Choosing moments to bound the energy of an acyclic C₁₄H₁₆ non-Kekulé diradical in the Hubbard model

The molecule is C₁₄H₁₆, with the SMILES [CH2]C(=C)C([CH2])=CC=CC=CC(=C)C=C. Its 14 carbons, numbered in that order, have one π orbital each, and the 13 bonds are 1–2–3, 4–5, 6–7–…–12, 13–14, 2–4, 4–6 and 11–13. The Hamiltonian is H = −t Σ hᵢⱼ + U Σ nᵢ↑nᵢ↓, where hᵢⱼ = Σσ (c†ᵢσ cⱼσ + h.c.) hops along a bond. Here t = 1 and U = 3, so energies are in units of t.

E₀ is the lowest energy of this finite lattice model with 14 π electrons. Which of nine families of constraints raise a lower bound on it most?

Bounds are rounded outwards (lower ones down, upper ones up). Unless stated otherwise, gaps and percentages come from the printed numbers.

The Hückel levels are ±2.099, ±1.976, ±1.583, ±1.122, ±0.797, ±0.538 and 0 (twice), so 14 free electrons leave an open shell, with two in the two orbitals at 0, at a total of −16.23. With the interaction, the best determinant found, which breaks spin symmetry with |n↑ − n↓| up to 0.82, gives E₀ ≤ −7.604, and a matrix-product state of bond dimension 200 gives E₀ ≤ −8.849. Their difference, 1.245, serves as the correlation energy.

A ground state makes the matrix ⟨A†B⟩ positive semidefinite for A, B in any list of operators, and has ⟨A†(Σnᵢ − 14)⟩ = 0, so the least ⟨H⟩ under these conditions is a lower bound. The first list has 1, cᵢσ, nᵢ, nᵢ↑nᵢ↓, cᵢ↑cᵢ↓, the spins Sᵢ and their adjoints. Averaging over spin rotations, particle–hole conjugation and the symmetry (1↔3) leaves 371 unknown moments, and the bound is −16.232, which up to rounding is no better than dropping the interaction. No state has the optimal moments found. They make atom 2 empty, single and double with probabilities p₀ = 0.000, p₁ = 1.000 and p₂ = 0.000, for which Cauchy–Schwarz limits √(⟨h₁₂⟩² + ⟨h₂₃⟩² + ⟨h₂₄⟩²) to √(8p₁)(√p₀ + √p₂) = 0.00, yet they have √(1.325² + 1.325² + 0.692²) = 2.00.

At atom 2 the equations of motion are
  [c₂↑, H] = −c₁↑ − c₃↑ − c₄↑ + 3n₂↓c₂↑,
  [n₂↓c₂↑, H] = 3n₂↓c₂↑ − (n₂↓c₁↑ − S⁻₂c₁↓ + c†₁↓c₂↑c₂↓) − (n₂↓c₃↑ − S⁻₂c₃↓ + c†₃↓c₂↑c₂↓) − (n₂↓c₄↑ − S⁻₂c₄↓ + c†₄↓c₂↑c₂↓).
They suggest some of these nine candidates, each taken together with adjoints, spin-rotated images and i ↔ j:
- Hubbard operators: nᵢ↓cᵢ↑ on the 14 atoms
- bond hops: c†ᵢσ cⱼσ′ on the 13 bonds
- spin-dressed electrons: Sᶻᵢcⱼ↑ + S⁻ᵢcⱼ↓ on the 13 bonds
- charge-dressed electrons: nᵢcⱼ↑ on the 13 bonds
- exchange operators: Sᵢ·Sⱼ on the 13 bonds
- spin-dressed Hubbard operators: Sᶻᵢ(nⱼ↓ − ½)cⱼ↑ + S⁻ᵢ(nⱼ↑ − ½)cⱼ↓ on the 13 bonds
- distant spin dressings: Sᶻᵢcₖ↑ + S⁻ᵢcₖ↓ on the 15 pairs i, k two bonds apart
- distant charge dressings: nᵢcₖ↑ on the 15 pairs i, k two bonds apart
- three-site operators: the spin-½ parts of c†cc, one factor per atom, on the 15 connected triples

Each round tries every candidate left. The table gives the share of the remaining gap that it closes, and the best is kept. A row ends when its family is kept, and too large means over 3500 moments. We stop after five rounds. Figures for sets whose bounds aren't printed use unrounded values.

candidate | round 1 | round 2 | round 3 | round 4 | round 5
Hubbard operators | 85%
bond hops | 85% | 8% | 17% | 1% | 0.4%
spin-dressed electrons | 0% | 57%
charge-dressed electrons | 62% | 16% | 5% | 6% | 4%
exchange operators | 0% | 0% | 0% | 0% | 0.4%
spin-dressed Hubbard operators | 0% | 23% | 21% | 26%
distant spin dressings | 0% | 38% | 48%
distant charge dressings | 0% | 7% | 5% | 3% | too large
three-site operators | 0% | 14% | too large | too large | too large

round | added | moments | largest block | seconds for the kept set | E₀ ≥ | gap/correlation energy
1 | Hubbard operators | 486 | 26 | 0.2 | −9.924 | 86%
2 | spin-dressed electrons | 872 | 50 | 0.7 | −9.312 | 37%
3 | distant spin dressings | 1605 | 77 | 3.1 | −9.089 | 19%
4 | spin-dressed Hubbard operators | 2442 | 101 | 8.1 | −9.026 | 14%
5 | charge-dressed electrons | 3477 | 125 | 21 | −9.019 | 14%

The spin-dressed electrons work together with the Hubbard operators: they raise the bound by under 0.001 in round 1, but by 0.612 in round 2. Once the Hubbard operators are in, the gain from bond hops falls from 6.291 to 0.090. Leaving one family out of the final set multiplies its gap by 5.9 (Hubbard operators), 1.70 (spin-dressed electrons), 2.0 (distant spin dressings), 1.33 (spin-dressed Hubbard operators) and 1.04 (charge-dressed electrons).

Here are some uncertified moments of the optima found, beside the symmetry-averaged trial state's. Spin correlations are left out where the energy needn't fix them yet.

moment | round 1 | round 2 | round 5 | trial state
⟨n₁↑n₁↓⟩ | 0.060 | 0.071 | 0.076 | 0.077
⟨n₂↑n₂↓⟩ | 0.142 | 0.143 | 0.149 | 0.149
⟨n₄↑n₄↓⟩ | 0.134 | 0.142 | 0.148 | 0.149
⟨n₅↑n₅↓⟩ | 0.069 | 0.082 | 0.086 | 0.091
⟨n₆↑n₆↓⟩ | 0.103 | 0.116 | 0.125 | 0.125
⟨h₁₂⟩ | 1.150 | 1.109 | 1.101 | 1.105
⟨h₂₄⟩ | 0.741 | 0.728 | 0.710 | 0.686
⟨h₄₅⟩ | 1.234 | 1.228 | 1.227 | 1.261
⟨h₄₆⟩ | 0.956 | 0.930 | 0.932 | 0.886
⟨h₆₇⟩ | 1.159 | 1.160 | 1.171 | 1.153
⟨S₁·S₂⟩ | – | −0.344 | −0.308 | −0.312
⟨S₂·S₄⟩ | – | −0.174 | −0.114 | −0.106
⟨S₄·S₅⟩ | – | −0.394 | −0.369 | −0.382
⟨S₄·S₆⟩ | – | −0.255 | −0.209 | −0.187

The mean occupations per one-electron orbital, each rounded on its own, are:

level | round 1 | round 2 | round 5 | trial state
−2.099 | 1.942 | 1.905 | 1.905 | 1.903
−1.976 | 1.935 | 1.901 | 1.901 | 1.895
−1.583 | 1.904 | 1.882 | 1.882 | 1.869
−1.122 | 1.831 | 1.834 | 1.828 | 1.814
−0.797 | 1.728 | 1.771 | 1.768 | 1.759
−0.538 | 1.583 | 1.661 | 1.668 | 1.680
0.000 | 1.000 | 1.000 | 1.000 | 1.000
0.538 | 0.417 | 0.339 | 0.332 | 0.320
0.797 | 0.272 | 0.229 | 0.232 | 0.241
1.122 | 0.169 | 0.166 | 0.172 | 0.186
1.583 | 0.096 | 0.118 | 0.118 | 0.131
1.976 | 0.065 | 0.099 | 0.099 | 0.105
2.099 | 0.058 | 0.095 | 0.095 | 0.097

With the multipliers checked in interval arithmetic, the families kept give −9.019 ≤ E₀ ≤ −8.849. For other values of U, here is the bracket with the first list and Hubbard operators, and the share of it that one more family closes. Families that would need 1800 moments or more in the original model are left out.

U | 1 | 2 | 4 | 8 | 16
E₀ ≤ | −13.203 | −10.758 | −7.393 | −4.245 | −2.214
E₀ ≥ | −13.574 | −11.521 | −8.660 | −5.558 | −3.100
bond hops | 1% | 5% | 10% | 7% | 5%
spin-dressed electrons | 58% | 58% | 56% | 58% | 60%
charge-dressed electrons | 14% | 15% | 17% | 20% | 17%
exchange operators | 0% | 0% | 0% | 0% | 0%
spin-dressed Hubbard operators | 13% | 18% | 28% | 52% | 63%
distant spin dressings | 51% | 44% | 33% | 22% | 11%
distant charge dressings | 18% | 11% | 5% | 2% | 0.3%